Eight pairs in 16 levels with a shell gap, with a repulsion that is offset near the Fermi level

A grain has 16 twofold levels at ε₁, …, ε₁₆ = 0, 1, 2, 3, 4, 5, 6, 7, 9, 10, 11, 12, 13, 14, 15, 16. With b_i† creating a pair in level i and n_i = b_i†b_i = 0 or 1, H = Σ 2ε_i n_i − Σ G_ij b_i†b_j, where G_ij = 0 if both i and j lie in 6…11, and −0.4 otherwise. Bound the lowest energy E of 16 electrons that are all paired (12,870 states).

Bounds are rounded outwards (lower ones down, upper ones up). Gaps come from the printed numbers.

The best single filling of eight levels gives E ≤ 56 + 2 = 58. Second-order perturbation theory lowers that by 0.4²/9.6 + 0.4²/10.4 + 0.4²/11.6 + 0.4²/11.6 + … (55 terms) ≈ 0.486, to 57.514, which the bounds below show to be under E. ⟨H⟩ is linear in the positive matrix P_ij = ⟨b_i†b_j⟩ of trace 8, and a single pair's energies are ≥ 0.23, 2.25, 4.27, 6.27, …, so E ≥ 8·0.23 = 1.84. Yang's cap of 8·9/16 = 9/2 on P's eigenvalues gives E ≥ (9/2)·0.23 + (7/2)·2.25 ≥ 8.91.

Projected BCS gives E ≤ 57.6615 and diagonalization gives E ≤ 57.5926, a gain of 0.4074 on the single filling, and gaps are shares of that. Minimizing ⟨H⟩ under more and more conditions that every state obeys (⪰ 0 marks a Gram matrix) gives lower bounds:
(1) P ⪰ 0, ⟨n_i⟩ ≤ 1 and Σ⟨n_i⟩ = 8 (136 moments, 30 ms): E ≥ 51.6690, gap 1454%. This optimum has |P(6,7)| = 1.00, above √((1 − ⟨n₆⟩)(1 − ⟨n₇⟩)) = √((1 − 1.00)(1 − 1.00)), which (2) forbids.
(2) Holes, ⟨b_i b_j†⟩ ⪰ 0 (136 moments, 30 ms): E ≥ 57.5909, gap 0.42%.
(3) Positive density matrices for all 120 sets of two levels (256 moments, 0.3 s): E ≥ 57.5909, no gain to these digits.
(4) ⟨n_i n_j⟩ ⪰ 0 and Σ_j ⟨n_i n_j⟩ = 8⟨n_i⟩ (256 moments, 0.3 s): E ≥ 57.5909, no gain to these digits.
(5) The 32 matrices ⟨m b_i†b_j + (1 − m) b_j b_i†⟩ ⪰ 0, with m = n_k or 1 − n_k and i, j ≠ k (256 moments, 0.6 s): E ≥ 57.5909, no gain to these digits.
(6) Both halves of (5) separately, with Σ_(k≠i,j) ⟨n_k b_i†b_j⟩ = 7 P_ij for i ≠ j (1,936 moments, 5 s): E ≥ 57.5913, gap 0.32%.
At (5), dropping (2) gives 57.5620, (3) gives 57.5909 and (4) gives 57.5909.

Some of the moments at some of these optima (uncertified), beside the trial states':
optimum | (1) | (2) | (4) | projected BCS | diagonalization
⟨n₁⟩ | 1.00 | 1.00 | 1.00 | 1.00 | 1.00
⟨n₅⟩ | 1.00 | 1.00 | 1.00 | 1.00 | 1.00
⟨n₆⟩ | 1.00 | 1.00 | 1.00 | 1.00 | 1.00
⟨n₇⟩ | 1.00 | 1.00 | 1.00 | 1.00 | 1.00
⟨n₈⟩ | 0.88 | 1.00 | 1.00 | 1.00 | 1.00
⟨n₉⟩ | 0.07 | 0.005 | 0.005 | 0.002 | 0.005
⟨n₁₀⟩ | 0.04 | 0.003 | 0.003 | 0.002 | 0.003
⟨n₁₁⟩ | 0.02 | 0.002 | 0.002 | 0.001 | 0.002
⟨n₁₂⟩ | 0.00 | 0.004 | 0.004 | 0.003 | 0.004
⟨n₁₆⟩ | 0.00 | 0.002 | 0.002 | 0.001 | 0.002
P(8,1) | −0.70 | 0.0005 | 0.0005 | 0.002 | 0.0005
P(8,7) | 0.94 | 0.004 | 0.004 | 0.002 | 0.004
P(8,9) | 0.24 | 0.02 | 0.02 | −0.02 | 0.02
P(8,10) | 0.18 | 0.02 | 0.02 | −0.02 | 0.02
P(8,16) | 0.00 | −0.02 | −0.02 | −0.01 | −0.02
P's top eigenvalue | 5.49 | 1.02 | 1.02 | 1.03 | 1.02

So E is 57.5913 to 57.5926, with the lower bound from step (6), whose own certificate isn't printed. Other sectors are bounded by separate runs of step (6) and of the trial states. With levels 8 and 9 blocked by single electrons (energy 7 + 9) and seven pairs in the rest, the total is 59.6925 to 59.6932. Breaking that pair changes the energy by 2.0999 to 2.1019, against 2 without interaction. With levels 7 and 9 blocked by single electrons (energy 6 + 9) and seven pairs in the rest, the total is 60.6864 to 60.6871. Breaking that pair changes the energy by 3.0938 to 3.0958, against 3 without interaction.